Free energy of the repulsive lattice gas on the ruby lattice with two types of bond

The infinite ruby lattice has sites A to F in each cell (x,y). With a bare letter meaning cell 0, the bonds of type 1 are the translates of A–B, A–C, A–D(−1,0), A–E(0,−1), B–C, B–D, B–F(0,−1), C–E and C–F(−1,0); those of type 2 are the translates of D–E, D–F and E–F. Each site holds n = 0 or 1 particles. The Boltzmann weight has a factor (1/3)^(nᵢnⱼ) for each bond of type 1, (2/3)^(nᵢnⱼ) for each bond of type 2 and 6^nᵢ for each site. Z sums these weights on a box of N sites with free boundaries. Bound p = lim (ln Z)/N, which is −βf per site.

Bounds are rounded outwards (lower ones down, upper ones up). Gaps and percentages come from the printed numbers.

Give the states 0, 1 independent probabilities (3/5, 2/5) on A, B and C; (2/5, 3/5) on D, E and F. By Gibbs–Bogoliubov, p is at least any state's entropy plus its mean log weight, here 0.6730 + (8/25) ln(1/3) + (9/50) ln(2/3) + (1/2) ln 6, so p ≥ 1.1443.

Order the sites by y, then x, then letter, and write the weight as a product of one factor W per site, which depends on that site and on a few earlier ones, its shield. Summing over the last site turns its W into a number R(shield), and so on backwards, so each site multiplies Z by between min R and max R. Moving a positive factor from some sites in one W to their translates in another leaves p unchanged, and can make R more even. Each site is numbered 0, and its shield 1, 2, … is the first k of its list, but always includes those before the semicolon, with which it interacts.
A: D(−1,0), E(0,−1); F(−1,0), F(0,−1), E(1,−1), F(1,−1), E(2,−1), E(−1,0), F(2,−1)
B: A, F(0,−1); F(−1,0), E(1,−1), F(1,−1), E(2,−1), E(−1,0), F(2,−1), E(3,−1)
C: B, A, F(−1,0); E(1,−1), F(1,−1), E(−1,0), E(2,−1), F(2,−1), F(−2,0)
D: B; E(1,−1), C, F(1,−1), E(2,−1), F(−1,0), F(2,−1), E(−1,0), E(3,−1)
E: D, C; F(−1,0), F(1,−1), E(1,−1), E(−1,0), E(2,−1), F(−2,0), F(2,−1)
F: E, D; F(1,−1), E(1,−1), E(2,−1), F(−1,0), F(2,−1), E(−1,0), E(3,−1)

With nothing moved, only the sites that interact with site 0 matter.
A: W = (1/3)^(n₀n₁ + n₀n₂) · 6^n₀, so R(00) = 1 + 6 = 7, R(01) = R(10) = 1 + 2 = 3, R(11) = 1 + 2/3 = 5/3.
B: W = (1/3)^(n₀n₁ + n₀n₂) · 6^n₀, so R(00) = 1 + 6 = 7, R(01) = R(10) = 1 + 2 = 3, R(11) = 1 + 2/3 = 5/3.
C: W = (1/3)^(n₀n₁ + n₀n₂ + n₀n₃) · 6^n₀, so R(000) = 1 + 6 = 7, R(001) = R(010) = R(100) = 1 + 2 = 3, R(011) = R(101) = R(110) = 1 + 2/3 = 5/3, R(111) = 1 + 2/9 = 11/9.
D: W = (1/3)^(n₀n₁) · 6^n₀, so R(0) = 1 + 6 = 7, R(1) = 1 + 2 = 3.
E: W = (1/3)^(n₀n₂) · (2/3)^(n₀n₁) · 6^n₀, so R(00) = 1 + 6 = 7, R(01) = 1 + 2 = 3, R(10) = 1 + 4 = 5, R(11) = 1 + 4/3 = 7/3.
F: W = (2/3)^(n₀n₁ + n₀n₂) · 6^n₀, so R(00) = 1 + 6 = 7, R(01) = R(10) = 1 + 4 = 5, R(11) = 1 + 8/3 = 11/3.
Hence 5/3 × 5/3 × 11/9 × 3 × 7/3 × 11/3 ≤ e^(6p) ≤ 7 × 7 × 7 × 7 × 7 × 7, and 0.744 ≤ p ≤ 1.946.

At k = 1, move factors from 1 of A to 0 of D; 2 of A to 0 of E; 2 of B to 0 of F; 2 of C to 0 of A; 1 of C to 0 of B; 3 of C to 0 of F; 1 of D to 0 of B; 2 of E to 0 of C; 1 of F to 0 of E and 1,2 of C to 0,1 of B.
A: W = (1/3)^(n₀n₁ + n₀n₂) · 6^n₀ · (5/3)^(n₁ + n₂) · (4/9)^n₀, so R(00) = 1 + 8/3 = 11/3, R(01) = R(10) = 5/3 + 40/27 = 85/27, R(11) = 25/9 + 200/243 = 875/243.
B: W = (1/3)^(n₀n₁ + n₀n₂) · 6^n₀ · (8/5)^n₂ · (4/9)^n₀ · (7/15)^n₀ · 2^(n₀n₁), so R(00) = 1 + 1.244 = 2.244, R(01) = 1.600 + 0.664 = 2.264, R(10) = 1 + 0.830 = 1.830, R(11) = 1.600 + 0.442 = 2.042.
C: W = (1/3)^(n₀n₁ + n₀n₂ + n₀n₃) · 6^n₀ · (9/4)^(n₁ + n₂) · (11/7)^n₃ · (4/7)^n₀ · (1/2)^(n₁n₂), so R(000) = 1 + 3.429 = 4.429, R(001) = 1.571 + 1.796 = 3.367, R(010) = R(100) = 2.250 + 2.571 = 4.821, R(011) = R(101) = 3.536 + 1.347 = 4.883, R(110) = 2.5313 + 0.9643 ≈ 3.496, R(111) = 3.978 + 0.505 = 4.483.
D: W = (1/3)^(n₀n₁) · 6^n₀ · (3/5)^n₀ · (15/7)^n₁, so R(0) = 1 + 18/5 = 23/5, R(1) = 15/7 + 18/7 = 33/7.
E: W = (1/3)^(n₀n₂) · (2/3)^(n₀n₁) · 6^n₀ · (3/5)^n₀ · (7/4)^n₂ · (3/4)^n₀, so R(00) = 1 + 27/10 = 37/10, R(01) = 7/4 + 63/40 = 133/40, R(10) = R(11) = 1 + 9/5 = 14/5.
F: W = (2/3)^(n₀n₁ + n₀n₂) · 6^n₀ · (5/8)^n₀ · (7/11)^n₀ · (4/3)^n₁, so R(00) = 1 + 105/44 = 149/44, R(01) = 1 + 35/22 = 57/22, R(10) = 4/3 + 70/33 = 38/11, R(11) = 4/3 + 140/99 = 272/99.
Hence, rounding outwards, 85/27 × 1.829 × 3.367 × 23/5 × 14/5 × 57/22 ≤ e^(6p) ≤ 11/3 × 2.264 × 4.883 × 33/7 × 37/10 × 38/11, and 1.078 ≤ p ≤ 1.301.

Next, arbitrary moved factors are optimized for each side separately, the lower one by a local search. The upper bound is then the Markov entropy decomposition, which replaces the entropy per site by that of a site given its shield. Gaps are relative to Δ = p − 1.1264, the gain over uniformly random states, which is 0.0703 at the midpoint of the best bounds.
k | shield states | p ≥ | p ≤ | gap/Δ | time
1 | 26 | 1.164 | 1.225 | 87% | 0.2 s
2 | 28 | 1.171 | 1.217 | 65% | 0.3 s
3 | 48 | 1.184 | 1.208 | 34% | 0.3 s
4 | 96 | 1.1954 | 1.1978 | 3.4% | 0.3 s
5 | 192 | 1.19639 | 1.19700 | 0.87% | 0.4 s
6 | 384 | 1.19662 | 1.19680 | 0.26% | 0.7 s
7 | 768 | 1.196669 | 1.196744 | 0.11% | 2 s
8 | 1,536 | 1.196693 | 1.196715 | 0.031% | 8 s
9 | 3,072 | 1.1967024 | 1.1967079 | 0.0078% | 31 s

The Bethe approximation, 1.1990, lies 3.3% of Δ above the best upper bound. At k = 6, the upper bound is 1.946 with nothing moved, 1.2517 with one-site factors, 1.19797 with pairs, 1.19683 with triples and 1.19680 with four-site factors, as with all factors.

The local distribution that attains the k = 9 upper bound has, uncertified, ⟨nᵢnⱼ⟩ = 0.162 on type 1, ⟨nᵢnⱼ⟩ = 0.320 on type 2 and ⟨nᵢ⟩ = 0.502, against 0.213, 0.360 and 0.500 in the product state. With the weight 6^(nᵢ) changed to w^(nᵢ), w = 400/67 gives p ≤ 1.1942066 and w = 603/100 gives p ≤ 1.1992120. As p is convex in ln w, with slope ⟨nᵢ⟩, chords to p ≥ 1.1967024 prove 0.5004 ≤ ⟨nᵢ⟩ ≤ 0.5032, averaged over sites.